Handy–Bessis bounds for the potential 4/r − r⁴ inside a hard wall at r = 3 (three dimensions, ℓ = 1)

A particle in three dimensions has H = p² + V(r) inside a hard wall at r = 3, with V = 4/r − r⁴ and ħ = 2m = 1. Its angular momentum is ℓ = 1. Bound the lowest level of this sector, E₀.

Bounds, including derived ones, are rounded outwards (lower ones down, upper ones up). Widths and widening factors come from the printed numbers.

The reduced radial function u obeys −u″ + Uu = Eu, with U = 2r⁻² + 4r⁻¹ − r⁴, and vanishes at the origin like r². The lowest state has no node, so μₜ = ∫rᵗ Gu dr, with G = r², are the moments of a positive measure. For a test function Gh, (H − E)Gh = GR with
  R = −h″ − 4r⁻¹h′ + (−r⁴ + 4r⁻¹ − E)h.
At E = E₀, ∫GRu dr = −σh(3), where σ = r² |u′| at r = 3. Taking h = rᵗ gives
  −μₜ₊₄ − Eμₜ + 4μₜ₋₁ − t(t + 3)μₜ₋₂ + σ·3ᵗ = 0
With μ₀ = 1, in terms of E, μ₁, μ₋₁, μ₂, μ₃ and μ₄,
  σ = E − 4μ₋₁ + μ₄
  μ₅ = 4 + 3E − Eμ₁ − 16μ₋₁ + 3μ₄
  μ₆ = −10 + 9E + 4μ₁ − 36μ₋₁ − Eμ₂ + 9μ₄
  μ₇ = 27E − 18μ₁ − 108μ₋₁ + 4μ₂ − Eμ₃ + 27μ₄

Their Hankel matrix must be positive, also when weighted by 3r⁻¹ − 1. For instance,
  μ₃μ₅ − μ₄² = 4μ₃ + 3Eμ₃ − Eμ₁μ₃ + 3μ₃μ₄ − 16μ₃μ₋₁ − μ₄² ≥ 0
  μ₄μ₆ − μ₅² = −16 − 24E − 9E² + 8Eμ₁ + 6E²μ₁ − 34μ₄ − 9Eμ₄ + 128μ₋₁ + 96Eμ₋₁ − E²μ₁² + 4μ₁μ₄ + 6Eμ₁μ₄ − 32Eμ₁μ₋₁ − Eμ₂μ₄ + 60μ₄μ₋₁ − 256μ₋₁² ≥ 0
Where that fails, some h has R > 0 and is not negative at a wall, which the integral above forbids at E₀. At E = −40,
  h = −r⁴ + 30r² − 86r + 69.1
  h′ = −4r³ + 60r − 86
  h″ = −12r² + 60
  R = r⁸ − 30r⁶ + 86r⁵ − 109.1r⁴ − 4r³ + 1228r² − 3320r + 2120 + 620.4r⁻¹
R is positive for 0 < r < 3, with minimum 0.78 at r ≈ 2.76. As h > 0 too, the local energy E + R/h exceeds E, and E₀ > −40 (Barta).
At E = −34.5,
  h = r⁶ − 14r⁵ + 81r⁴ − 248.4r³ + 426.8r² − 390.452r + 148.9561
  h′ = 6r⁵ − 70r⁴ + 324r³ − 745.2r² + 853.6r − 390.452
  h″ = 30r⁴ − 280r³ + 972r² − 1490.4r + 853.6
  R = −r¹⁰ + 14r⁹ − 81r⁸ + 248.4r⁷ − 392.3r⁶ − 88.548r⁵ + 2535.5439r⁴ − 7685.8r³ + 11463r² − 7292.194r − 690.82255 + 2157.6324r⁻¹
R is positive for 0 < r < 3, with minimum 0.0011 at r ≈ 2.76. Also h > 0, so E₀ > −34.5.
At E = −30,
  h = −r⁶ + 10r⁵ − 31r⁴ + 0.4r³ + 184.4r² − 359.8r + 219.001
  h′ = −6r⁵ + 50r⁴ − 124r³ + 1.2r² + 368.8r − 359.8
  h″ = −30r⁴ + 200r³ − 372r² + 2.4r + 368.8
  R = r¹⁰ − 10r⁹ + 31r⁸ − 0.4r⁷ − 214.4r⁶ + 655.8r⁵ − 1055.001r⁴ − 512r³ + 6401.6r² − 10063.6r + 3286.83 + 2315.204r⁻¹
R is positive for 0 < r < 3, with minimum 0.014 at r ≈ 2.53. Here h(3) = 0.001, and h changes sign at r ≈ 2.18 and just inside the wall. Kept only where h < 0, so that hR < 0, the test function is a trial state of energy below E, so E₀ < −30.
At E = −33,
  h = −r⁸ + 125r⁶ − 1036r⁵ + 3981r⁴ − 8622r³ + 10857.3r² − 7456.84r + 2171.822
  h′ = −8r⁷ + 750r⁵ − 5180r⁴ + 15924r³ − 25866r² + 21714.6r − 7456.84
  h″ = −56r⁶ + 3750r⁴ − 20720r³ + 47772r² − 51732r + 21714.6
  R = r¹² − 125r¹⁰ + 1036r⁹ − 4014r⁸ + 8618r⁷ − 6644.3r⁶ − 26231.16r⁵ + 118307.178r⁴ − 227162r³ + 212334.9r² − 47450.52r − 66730.234 + 38514.648r⁻¹
R is positive for 0 < r < 3, with minimum 0.0067 at r ≈ 2.52. Here h(3) = 0.002, and h changes sign at r ≈ 1.80 and just inside the wall, so E₀ < −33.
The table has the best bounds found as more moments are used, each with an exactly checked h. Diagonalization guides the search for E. The interval's width is relative to the first excitation energy in this sector, E₁ − E₀ ≈ 24.4.

moments up to | matrix size | E₀ | width | seconds
r⁴ | 3 | ≥ −80 | — | 0.03
r⁶ | 4 | ≥ −53 | — | 0.04
r⁸ | 5 | [−37.5, −8] | 1.2 | 0.06
r¹⁰ | 6 | [−34.2, −31.0] | 0.13 | 0.06
r¹² | 7 | [−34.0, −33.05] | 0.039 | 0.07
r¹⁴ | 8 | [−33.50, −33.32] | 0.0074 | 0.08
r¹⁶ | 9 | [−33.392, −33.367] | 0.0010 | 0.1
r²⁰ | 11 | [−33.38281, −33.38244] | 1.5×10⁻⁵ | 0.2
r²⁴ | 13 | [−33.382627, −33.3826153] | 4.8×10⁻⁷ | 0.3
r²⁸ | 15 | [−33.3826200, −33.3826196] | 1.6×10⁻⁸ | 0.3

With moments up to r¹²: leaving out the matrix weighted by 3r⁻¹ − 1 widens the interval to [−37.0, −32.6], by a factor of 4.6.

E₀ is concave in the coefficient of r⁴ in V, with slope ⟨r⁴⟩. The same method gives E₀ ≥ −35.313647 at −1.04 and E₀ ≥ −31.467671 at −0.96. The chords to E₀ ≤ −33.3826196 at −1 put ⟨r⁴⟩ in [47.87, 48.28], and diagonalization gives 48.08.

Let E* be the lowest level for ℓ = 2. With test functions r³ h, and now μₜ = ∫rᵗ r³ u dr and σ = r³ |u′| at r = 3,
  R = −h″ − 6r⁻¹h′ + (−r⁴ + 4r⁻¹ − E)h
  −μₜ₊₄ − Eμₜ + 4μₜ₋₁ − t(t + 5)μₜ₋₂ + σ·3ᵗ = 0
  σ = E − 4μ₋₁ + μ₄
  μ₅ = 4 + 3E − Eμ₁ − 18μ₋₁ + 3μ₄
  μ₆ = −14 + 9E + 4μ₁ − 36μ₋₁ − Eμ₂ + 9μ₄
At E = −33.6,
  h = r⁶ − 14r⁵ + 81.1r⁴ − 249.33r³ + 429.96r² − 395.077r + 151.4012
  h′ = 6r⁵ − 70r⁴ + 324.4r³ − 747.99r² + 859.92r − 395.077
  h″ = 30r⁴ − 280r³ + 973.2r² − 1495.98r + 859.92
  R = −r¹⁰ + 14r⁹ − 81.1r⁸ + 249.33r⁷ − 396.36r⁶ − 71.323r⁵ + 2451.5588r⁴ − 7353.088r³ + 10529.736r² − 5570.8272r − 2512.66768 + 2976.0668r⁻¹
R is positive for 0 < r < 3, with minimum 0.0041 at r ≈ 2.70. Also h > 0, so E* > −33.6.
At E = −31,
  h = −r⁶ + 10r⁵ − 31r⁴ + 187.4r² − 367.15r + 224.852
  h′ = −6r⁵ + 50r⁴ − 124r³ + 374.8r − 367.15
  h″ = −30r⁴ + 200r³ − 372r² + 374.8
  R = r¹⁰ − 10r⁹ + 31r⁸ − 218.4r⁶ + 673.15r⁵ − 1079.852r⁴ − 624r³ + 6925.4r² − 10632.05r + 2878.212 + 3102.308r⁻¹
R is positive for 0 < r < 3, with minimum 0.020 at r ≈ 2.55. Here h(3) = 0.002, and h changes sign at r ≈ 2.12 and just inside the wall, so E* < −31.
Moments up to r²⁸ put E* in [−32.7891415, −32.7891414], and E* − E₀ in [0.5934781, 0.5934786].